The mixture A₄B₂ in a two-dimensional trap, with Gaussian forces

Four bosons A of mass 4 and two bosons B of mass 1 move in ℝ², each with p²/2m + ½mx² (ħ = ω = 1). A pair at distance r has V = 4 exp(−r²) for AA, V = −8 exp(−r²) for AB and V = −4 exp(−r²) for BB. E is the ground-state energy.

Bounds, including those on the pairs' levels, are rounded outwards (lower ones down, upper ones up). The gap and percentages come from the printed numbers.

The total mass is 16 + 2 = 18. Post's identity makes H − 1 a sum of pair terms ½wp² + ½kr² + V, with k = mm′/18 and w = (m + m′)²/(18mm′). Bazley's projection certifies their levels.
pair | number | k | w | √(wk) | first order | level ≥
AA | 6 | 8/9 | 2/9 | 0.4444 | 0.4444 + 2.6667 | 1.8521
AB | 8 | 2/9 | 25/72 | 0.2778 | 0.2778 − 3.5556 | −5.8007
BB | 1 | 1/18 | 2/9 | 0.1111 | 0.1111 − 1.3333 | −2.7746
So E ≥ 1 + 6 × 1.8521 − 8 × 5.8007 − 2.7746 = −37.0676.

The internal kinetic energy of A₄ and B₂ can be reshared, since any normalized mix of pᵢ − P/N, pⱼ − P′/N′ and two species' relative momentum is conjugate to r, with P and P′ their total momenta. A share s from N bosons of total mass M gives like pairs w = 4s/M, and n unlike pairs √w = Σ√(s(N − 1)²/Mn) + √((M + M′)²/18MM′n). A gives 0.002 (was 8/9) to AA and 0.998 (was 1/9) to AB; B gives 0.859 (was 8/9) to AB and 0.141 (was 1/9) to BB (1.4 s to optimize).
pair | w, rounded down | √(wk) | first order | level ≥
AA | 0.002 × 1/4 ≥ 0.00050000 | 0.02108 | 0.0211 + 3.9073 | 1.4430
AB | [√(0.998 × 9/128) + √(0.859 × 1/16) + √(9/128)]² ≥ 0.58029 | 0.3591 | 0.3591 − 3.0582 | −5.2239
BB | 0.141 × 2 ≥ 0.28200 | 0.1252 | 0.1252 − 1.2296 | −2.6360
Now E ≥ 1 + 6 × 1.4430 − 8 × 5.2239 − 2.6360 = −34.7692.

From above take exp(−½Σar²), with a = 0.53 for AA, 1.46 for AB and 0.548 for BB. A pair has ⟨r²⟩ = R and ⟨exp(−r²)⟩ = (1 + R)^(−1), where R is its resistance in a network of conductances a. Modes within A have stiffness 4 × 0.53 + 2 × 1.46 = 5.04 and within B have stiffness 4 × 1.46 + 2 × 0.548 = 6.936. Energies are rounded up.
pair | R | (1/2)a(1/m + 1/m′) | (1/2)kR | ⟨V⟩ | all such pairs
AA | 2/5.04 ≈ 0.3968 | 0.1325 | 0.1764 | 2.8637 | 19.0356
AB | (3/4)/5.04 + (1/2)/6.936 + 1/11.68 ≈ 0.30651 | 0.9125 | 0.0341 | −6.1231 | −41.4120
BB | 2/6.936 ≈ 0.28835 | 0.5480 | 0.0081 | −3.1047 | −2.5486
With the centre of mass, E ≤ −23.9250.

So −34.7692 ≤ E ≤ −23.9250. The gap 10.8442 is 16% of the trial state's Σ|⟨V⟩| = 69.3, and resharing closed 17% of Post's. Gaussians of the unrounded widths overshoot the reshared levels by totals of 9.5864 for AA, 0.6520 for AB and 0.0284 for BB, leaving 0.5774 for the trial state's extra kinetic energy and rounding. Attraction wins, as E is below the free 6. Without the trap this state has internal energy −26.264 or less, so some of the atoms bind by themselves.

Changing only AB gives:
V for AB | A's share to AB | Post | reshared | upper
8 exp(−r²) | 0.2 | 17.017 | 17.985 | 27.967
−4 exp(−r²) | 0.998 | −10.521 | −10.122 | −1.258
−16 exp(−r²) | 0.93 | −93.300 | −88.432 | −76.257